Bottom of the lowest band, from local energies, in a tetragonal lattice with space group P4/mmm

A particle in the infinite continuum has H = −∇² + V, where

V = 0.3 C₁ + C₂
C₁ = cos x + cos y
C₂ = cos x cos y cos z

The coordinates are the phases bᵢ·r of the cell's reciprocal basis, so ∇² = ∂x² + ∂y² + 1.5∂z², with energies in units of ħ²b₁²/2m. Reciprocal vectors G = (h, j, l) have integer entries, and |G|² = h² + j² + 1.5l². Bound the least energy E₀, which is measured from V's mean.

Bounds are rounded outwards (lower ones down, upper ones up). Percentages come from the printed numbers.

Term by term, V ≥ v = −(0.3×2 + 1×1) = −1.6. To improve on E₀ ≥ −1.6, write H = (∇ + ∇S)†·(∇ + ∇S) + ε, with S real and periodic. Here ε = V + ∇²S − |∇S|² is the local energy of exp(−S). The first term is nonnegative and annihilates exp(−S), so min ε ≤ E₀ ≤ max ε (Barta).

Build S from C₁ and C₂. Each symmetrized wave C below has −∇²C = tC, so its coefficient in ∇Cᵢ·∇Cⱼ is that in CᵢCⱼ times (tᵢ + tⱼ − t)/2.

wave | t | size at most
C₁ | 1 | 2
C₂ | 3.5 | 1
C₃ = cos x cos y | 2 | 1
C₄ = cos x cos z + cos y cos z | 2.5 | 2
C₅ = cos 2x + cos 2y | 4 | 2
C₆ = cos 2z | 6 | 1
C₇ = cos 2x cos y cos z + cos x cos 2y cos z | 6.5 | 2
C₈ = cos 2x cos 2y | 8 | 1
C₉ = cos 2x cos 2z + cos 2y cos 2z | 10 | 2
C₁₀ = cos 2x cos 2y cos 2z | 14 | 1

C₁² = 1 + 2 C₃ + (1/2) C₅, so |∇C₁|² = 1 − (1/2) C₅
C₁C₂ = (1/2) C₄ + (1/2) C₇, so ∇C₁·∇C₂ = (1/2) C₄ − (1/2) C₇
C₂² = 1/8 + (1/8) C₅ + (1/8) C₆ + (1/8) C₈ + (1/8) C₉ + (1/8) C₁₀, so |∇C₂|² = 7/16 + (3/16) C₅ + (1/16) C₆ − (1/16) C₈ − (3/16) C₉ − (7/16) C₁₀

For S = s₁C₁ + s₂C₂, ε has mean −s₁² − 0.4375 s₂², and its terms include C₁ times 0.3 − s₁ and C₂ times 1 − 3.5 s₂.

The coefficients 0.3 and 2/7 would make ∇²S cancel V. Tuned for a term-by-term estimate, S = 0.22 C₁ + 0.28 C₂ gives
ε = −0.0827 + 0.08 C₁ + 0.02 C₂ − 0.0616 C₄ + 0.0095 C₅ − 0.0049 C₆ + 0.0616 C₇ + 0.0049 C₈ + 0.0147 C₉ + 0.0343 C₁₀.
The waves add up to at most 0.5189 in size, so E₀ ≥ −0.602.

Tuned for the true minimum, S = 0.3 C₁ + 0.24 C₂ gives
ε = −0.1152 + 0.16 C₂ − 0.072 C₄ + 0.0342 C₅ − 0.0036 C₆ + 0.072 C₇ + 0.0036 C₈ + 0.0108 C₉ + 0.0252 C₁₀.
At (0, π/2, 0), ε ≈ −0.292, and subdivision proves −0.314 ≤ ε ≤ 0.17 everywhere.

Since min ε is concave in S, it can be maximized numerically, and then proved by subdivision. The listed waves join S in order of their terms' sizes in the last ε above. The shortfall is measured from the upper end of −0.128066 ≤ E₀ ≤ −0.128065, which Ritz's method and a Schur complement give in 790 fully symmetric functions (the ground state is positive, so it has that symmetry).

waves in S | rounded coefficients of C₁, C₂ | E₀ ≥ | relative shortfall | time
C₁ and C₂ | 0.30, 0.24 | −0.314 | 145% | 62 ms
+ C₄, C₇ | 0.27, 0.29 | −0.206 | 61% | 0.3 s
+ C₅, C₉, C₁₀ | 0.28, 0.27 | −0.165 | 29% | 1.7 s
+ C₃, C₆, C₈ | 0.30, 0.27 | −0.158 | 23% | 1.3 s
+ 10 more from the previous row's ε | 0.30, 0.28 | −0.1339 | 4.6% | 0.97 s
+ 20 more from the previous row's ε | 0.30, 0.28 | −0.12878 | 0.56% | 2.0 s

Add one wave to C₁ and C₂ and optimize again, for six of the eight others. C₄ with a rounded coefficient of −0.038 gives E₀ ≥ −0.247 (removing 36% of the shortfall), C₅ with 0.020 gives −0.305 (4.8%), C₆ with −0.011 gives −0.255 (32%), C₇ with 0.015 gives −0.239 (40%) and C₁₀ with 0.0044 gives −0.293 (11%). C₉ removes little or nothing.

Second-order perturbation theory gives −0.3²×1/1 − 1²×(1/8)/3.5 ≈ −0.1257, which is provably too high, by about 1.8% of |E₀|.